Testing a local energy with a kink for a quadratic-plus-quartic potential on the line

(a) A particle on the line has H = −d²/dx² + V with V = x⁴/4 − x² (ħ²/2m = 1). E₀ is its lowest energy. It is claimed that ξ = exp(3|x|/2 − 7x²/8 + |x|³/12) has Hξ/ξ ≥ C = −1/2 for x ≠ 0, and hence that E₀ ≥ C. Check the argument and its conclusion.
(b) As in (a), with V = x⁴ − x², ξ = exp(3|x|/2 − 3x²/2 + |x|³/4) and C = 3/4.
(c) As in (a), with V = 2x⁴ − x², ξ = exp(3|x|/2 − 9x²/5 + |x|³/3) and C = 27/20.

Bounds are rounded outwards (lower ones down, upper ones up). Gaps and percentages come from the rounded numbers as printed.

(a) The ground state has no node, so work among even states. By symmetry all formulas are written for x > 0.

With W = −ξ′/ξ = −x²/4 + 7x/4 − 3/2 and U = V + W′ − W²,
  W′ = 7/4 − x/2 and W² = x⁴/16 − 7x³/8 + 61x²/16 − 21x/4 + 9/4
  U = 3x⁴/16 + 7x³/8 − 77x²/16 + 19x/4 − 1/2
  U + 1/2 = 3x⁴/16 + 7x³/8 − 77x²/16 + 19x/4 = x(x − 5/3)²(3x/16 + 1/2) + x(x − 11/6)² ≥ 0
so the premise is right. But W jumps from 3/2 to −3/2 at the origin, which adds −3δ(x) to U. The argument proves only H + 3δ(x) ≥ −1/2.

For real W(x), integrating ‖ψ′ + Wψ‖² by parts gives H = A†A + U, with A = d/dx + W and U = V + W′ − W² (W(0) = 0 leaves no boundary term). As A†A ≥ 0, E₀ ≥ inf U, and a number lies under U if the difference can be written with no negative term. With W = bx² + ax, U = (1/4 − b²)x⁴ − 2abx³ − (a² + 1)x² + 2bx + a, and inf U is largest near a = −0.272 and b = 0.453. For W = 2x²/5 − 3x/10,
  W′ = 4x/5 − 3/10 and W² = 4x⁴/25 − 6x³/25 + 9x²/100
  U = 9x⁴/100 + 6x³/25 − 109x²/100 + 4x/5 − 3/10
  U + 1/3 = (x − 4/3)²(9x²/100 + 12x/25 + 13/700) + (2/175)(x − 1/6)² ≥ 0
so E₀ ≥ −1/3 > −0.334. That exceeds C, so the conclusion happens to be true.

Upper bound. The mean energy of any trial state is at least E₀. The state ψ = e^(−ax²/2) has ⟨xⁿ⁺²⟩/⟨xⁿ⟩ = (n + 1)/(2a), and kinetic energy a/2. So ⟨H⟩ = a/2 + 3/(16a²) − 1/(2a), which has a minimum near a = 0.567, and a = 1/2 gives E₀ ≤ 1/4 + 3/4 − 1 = 0.

A more flexible state does better. Take ψ = (1 + 2x²/3)φ with φ = e^(−x²/2), so that ψ′/φ = x/3 − 2x³/3. Averaging over the normalized φ², ⟨xⁿ⁺²⟩/⟨xⁿ⟩ = (n + 1)/2, so ⟨x²⟩ = 1/2, ⟨x⁴⟩ = 3/4, ⟨x⁶⟩ = 15/8 and ⟨x⁸⟩ = 105/16. Then
  norm = ⟨4x⁴/9 + 4x²/3 + 1⟩ = 1/3 + 2/3 + 1 = 2
  kinetic = ⟨4x⁶/9 − 4x⁴/9 + x²/9⟩ = 5/6 − 1/3 + 1/18 = 5/9
  potential = ⟨x⁸/9 − x⁶/9 − 13x⁴/12 − x²⟩ = 35/48 − 5/24 − 13/16 − 1/2 = −19/24
and E₀ ≤ (5/9 − 19/24)/2 = −17/144 < −0.118.

So −0.334 ≤ E₀ ≤ −0.118, a gap of 25% of the zero-point energy (0.870). Numerically (uncertified) E₀ ≈ −0.1304. On the same scale the lower bound misses it by 23%, and the upper bounds 0.000 and −0.118 by 15% and 1.4%. C = −0.5 lies below the numerical E₀ by 42% of that scale.

(b) With W = −ξ′/ξ = −3x²/4 + 3x − 3/2 and U = V + W′ − W²,
  W′ = 3 − 3x/2 and W² = 9x⁴/16 − 9x³/2 + 45x²/4 − 9x + 9/4
  U = 7x⁴/16 + 9x³/2 − 49x²/4 + 15x/2 + 3/4
  U − 3/4 = 7x⁴/16 + 9x³/2 − 49x²/4 + 15x/2 = x(x − 1)²(7x/16 + 71/192) + (961/192)x(x − 37/31)² ≥ 0
so the premise is right. But W jumps from 3/2 to −3/2 at the origin, which adds −3δ(x) to U. The argument proves only H + 3δ(x) ≥ 3/4.

The state ψ = e^(−ax²/2) has ⟨xⁿ⁺²⟩/⟨xⁿ⟩ = (n + 1)/(2a), and kinetic energy a/2. So ⟨H⟩ = a/2 + 3/(4a²) − 1/(2a), which has a minimum near a = 1.21, and a = 4/3 gives E₀ ≤ 2/3 + 27/64 − 3/8 = 137/192 < 0.714. That is less than C, so the conclusion is false.

A valid lower bound. With W = bx² + ax, U = (1 − b²)x⁴ − 2abx³ − (a² + 1)x² + 2bx + a, and inf U is largest near a = 0.500 and b = 0.500. For W = x²/2 + x/2,
  W′ = x + 1/2 and W² = x⁴/4 + x³/2 + x²/4
  U = 3x⁴/4 − x³/2 − 5x²/4 + x + 1/2
  U − 1/2 = 3x⁴/4 − x³/2 − 5x²/4 + x = x(x − 1)²(3x/4 + 1) ≥ 0
so E₀ ≥ 1/2 = 0.5.

So 0.500 ≤ E₀ ≤ 0.714, a gap of 24% of the zero-point energy (0.908). Numerically (uncertified) E₀ ≈ 0.6577. On the same scale the lower bound misses it by 17%, and the upper by 6.2%. C = 0.75 lies above the numerical E₀ by 10% of that scale.

(c) With W = −ξ′/ξ = −x² + 18x/5 − 3/2 and U = V + W′ − W²,
  W′ = 18/5 − 2x and W² = x⁴ − 36x³/5 + 399x²/25 − 54x/5 + 9/4
  U = x⁴ + 36x³/5 − 424x²/25 + 44x/5 + 27/20
  U − 27/20 = x⁴ + 36x³/5 − 424x²/25 + 44x/5 = x(x − 1)²(x + 799/100) + (121/100)x(x − 9/11)² ≥ 0
so the premise is right. But W jumps from 3/2 to −3/2 at the origin, which adds −3δ(x) to U. The argument proves only H + 3δ(x) ≥ 27/20.

The state ψ = e^(−ax²/2) has ⟨xⁿ⁺²⟩/⟨xⁿ⟩ = (n + 1)/(2a), and kinetic energy a/2. So ⟨H⟩ = a/2 + 3/(2a²) − 1/(2a), which has a minimum near a = 1.63, and a = 3/2 gives E₀ ≤ 3/4 + 2/3 − 1/3 = 13/12 < 1.084. That is less than C, so the conclusion is false.

A valid lower bound. With W = bx² + ax, U = (2 − b²)x⁴ − 2abx³ − (a² + 1)x² + 2bx + a, and inf U is largest near a = 0.853 and b = 0.617. For W = 2x²/3 + 5x/6,
  W′ = 4x/3 + 5/6 and W² = 4x⁴/9 + 10x³/9 + 25x²/36
  U = 14x⁴/9 − 10x³/9 − 61x²/36 + 4x/3 + 5/6
  U − 5/6 = 14x⁴/9 − 10x³/9 − 61x²/36 + 4x/3 = (14/9)x²(x − 1)² + 2x(x − 13/16)² + 5x/384 ≥ 0
so E₀ ≥ 5/6 > 0.833.

So 0.833 ≤ E₀ ≤ 1.084, a gap of 22% of the zero-point energy (1.15). Numerically (uncertified) E₀ ≈ 1.0296. On the same scale the lower bound misses it by 17%, and the upper by 4.7%. C = 1.35 lies above the numerical E₀ by 28% of that scale.